Delsarte–Yudin and Cohn–Woo three-point bounds for 53 particles on the sphere S⁵ with the long-range repulsion −r^(3/2)

N = 53 classical particles lie on the unit sphere in ℝ⁶, and r is the chord between two. The energy E sums −r^(3/2) over all 1378 pairs, and E₀ is its minimum.

Bounds are rounded outwards (lower ones down, upper ones up). The percentages that pairs and triples leave or close come from the printed bounds.

With t = x·y = 1 − r²/2, a pair has f(t) = −(2 − 2t)^(3/4). The zonal polynomials of S⁵ are P₁ = t, P₂ = (6t² − 1)/5, P₃ = (8t³ − 3t)/5, P₄ = (80t⁴ − 48t² + 3)/35, P₅ = (24t⁵ − 20t³ + 3t)/7, P₆ = (112t⁶ − 120t⁴ + 30t² − 1)/21, … By the addition theorem, each structure factor S_k = 1 + (2/53) Σ_pairs P_k(t) is a sum of squares. For h = Σ c_k P_k,
E = 1404.5 c₀ − 26.5 h(1) + Σ_pairs (f − h) + 26.5 Σ_(k≥1) c_k S_k,
so E₀ ≥ 1404.5 c₀ − 26.5 h(1) if h ≤ f and c₁, c₂, … ≥ 0.

Where should h touch f? The uniform moments are ⟨t^j⟩ = 0, 1/6, 0, 1/16, 0, 1/32, … If S₁ to S_m vanished, a particle's 52 partners would have Σ t^j = 53⟨t^j⟩ − 1 = −1, 47/6, −1, 37/16, −1, 21/32, … up to j = m. Rule m, the Gauss or Radau quadrature for these sums, puts w partners at each root t of a polynomial. As f's derivatives are nonnegative, its Hermite interpolant there is an h ≤ f. Each has c_k ≥ 0, and proves E₀ ≥ 26.5 Σ w f. The last column is the rule's own 1 + Σ w P_(m+1)(t), which no real configuration can make negative. All entries are calculated from the unrounded t and w.
m | polynomial | t (w) | f(t) | lower bound | S_(m+1)
1 | 52t + 1 | −0.019 (52) | −1.706 | −2350.9 | −9.4
2 | (t + 1)(306t − 41) | −1 (7.03), 0.134 (44.97) | −2.828, −1.510 | −2326.01 | −9.5
3 | 276t² + 30t − 41 | −0.444 (23.65), 0.335 (28.35) | −2.215, −1.239 | −2318.800 | −2.4
4 | (t + 1)(328t² − 22t − 41) | −1 (1.49), −0.322 (26.96), 0.389 (23.56) | −2.828, −2.073, −1.163 | −2318.107 | −1.3
5 | 208t³ + 120t² − 48t − 15 | −0.756 (4.99), −0.232 (25.74), 0.411 (21.27) | −2.565, −1.967, −1.131 | −2317.9811 | 2.0
At m = 6, the rule has a root outside (−1, 1). Rule 5 has S₇ = 2.9, S₈ = −0.15, S₉ = −0.044, S₁₀ = 1.5, S₁₁ = 1.2. Imposing S_k ≥ 0 up to k = 20 gives −2317.9790.

For an explicit h of degree 5, round the nodes to −0.8, −0.8, −0.2, −0.2, 0.4, 0.4 (doubled where h is tangent). Calculated unrounded and shown to 7 decimals, f's divided differences are
order 0: −2.6135263, −2.6135263, −1.9282282, −1.9282282, −1.1465314, −1.1465314
order 1: 1.0889693, 1.1421635, 1.2051426, 1.3028281, 1.4331642
order 2: 0.088657, 0.1049652, 0.1628091, 0.2172268
order 3: 0.0271803, 0.0482032, 0.0906962
order 4: 0.0175191, 0.0354108
order 5: 0.0149098
h = −2.6135263 + 1.0889693(t + 0.8) + 0.088657(t + 0.8)² + 0.0271803(t + 0.8)²(t + 0.2) + 0.0175191(t + 0.8)²(t + 0.2)² + 0.0149098(t + 0.8)²(t + 0.2)²(t − 0.4)
= −1.6818355 + 1.260993t + 0.1576056t² + 0.0699716t³ + 0.0413747t⁴ + 0.0149098t⁵
= −1.652982 + 1.2900279 P₁ + 0.1520253 P₂ + 0.0514977 P₃ + 0.0181014 P₄ + 0.0043487 P₅.
Here f − h = (t + 0.8)²(t + 0.2)²(t − 0.4)² f⁽⁶⁾(ξ)/720 ≥ 0, h(1) = −0.136981 and E₀ ≥ −2317.984.

Could real particles follow rule 5? Call its shells A, B, C. The polynomials ℓ_a = Σ ℓ_ak P_k that are 1 on shell a and 0 on the others are 0.1166 − 0.2928 P₁ + 1.3627 P₂, 0.4277 − 1.0235 P₁ − 2.4729 P₂, 0.4557 + 1.3163 P₁ + 1.1102 P₂. Sums of their products would be uniform averages, so a pair in shell c, at t, would carry 53 Σ ℓ_ak ℓ_bk P_k(t)/n_k − ℓ_a(1)δ_bc − ℓ_b(1)δ_ac triangles with the other sides a and b, where n_k = 1, 6, 20 counts harmonics. The table uses the unrounded t and ℓ, and takes each triangle on one of its sides.
ab on c | Gram determinant | count
AA on A | −1.579 | 0.165
AB on A | −0.462 | −0.629
AC on A | 0.158 | 4.455
BB on A | 0.239 | 10.574
BC on A | 0.35 | 15.793
CC on A | −0.165 | 1.024
BB on B | 0.813 | 11.492
BC on B | 0.768 | 11.195
CC on B | 0.53 | 7.015
CC on C | 0.632 | 11.545
The count is negative for AB on A. The count is positive, although a negative determinant forbids the triangle, for AA on A and CC on A.

For three distinct particles x, y, z let u = x·y, v = x·z, p = y·z − uv and q = (1 − u²)(1 − v²). The zonal polynomials of the azimuths about x become Q₀ = 1, Q₁ = p, Q₂ = (5p² − q)/4, Q₃ = (7p³ − 3pq)/4, Q₄ = (21p⁴ − 14p²q + q²)/8, Q₅ = (33p⁵ − 30p³q + 5pq²)/8, … Averaged over triples, M_k[i, j] = 51⟨u^i v^j Q_k⟩ + ⟨u^(i+j) (1 − u²)^k⟩ is positive semidefinite, by the same addition theorem, and the Gram determinant requires q ≥ p². A semidefinite program adds this up to total degree D, and interval arithmetic verifies its bound.
D | moments | nearest shells t (w) with w > 0.06, uncertified | lower bound | seconds
10 | 66 | −1 (0.1), −0.84 (2.1), −0.53 (6.9), −0.19 (22.1), 0.41 (20.8) | −2317.9694 | 1.4
12 | 101 | …, −0.54 (7.3), −0.2 (21.2), 0.16 (1.9), 0.41 (19.2), 0.53 (0.8) | −2317.9597 | 1.1
14 | 146 | …, −0.58 (4.6), −0.38 (8.3), −0.14 (16.9), 0.34 (5.7), 0.44 (15.1) | −2317.9548 | 5.6
16 | 203 | …, −0.46 (7.9), −0.21 (15.6), −0.03 (4.9), 0.4 (17.9), 0.51 (2.5) | −2317.9476 | 18

The best of 466 numerical descents has, numerically, 53 inequivalent sites, with t from −1 to 0.590. Its verified energy gives −2317.9476 ≤ E₀ ≤ −2317.9087. Random positions average −2276.89, so the correlation energy (the amount that the upper bound saves) is 41.02. Pairs alone leave 0.17% of the correlation energy. Triples close 13.7% of that at D = 10, 27.5% at D = 12, 34.4% at D = 14 and 44.7% at D = 16, leaving 0.095%.

At D = 12 the gain over pairs (uncertified) falls to 32% without M₁, 38% without M₂ and 66% without M₃. It stays above 95% without any one of q ≥ p², M₀, M₄ and M₅. These tests don't cover the other constraints. At D = 16, S₁ to S₉ are 0, 0.00016, 0, 0.00065, 0.060, 2.4, 1.8, 0.66, 0.23 in the relaxed optimum (where 0 means under 10⁻⁴) and 2.4×10⁻¹⁰, 1.8×10⁻⁵, 0.00091, 0.0029, 0.054, 3.2, 0.14, 1.7, 0.10 in the trial. On the trial, the certificate's slack comes from penalized triangles (50%), M₄ (22%), M₃ (9%), M₂ (7%) and smaller terms (12%). No pair's slack can exceed the gap, so interval bounds on it show that a ground state has every r ≥ 0.01.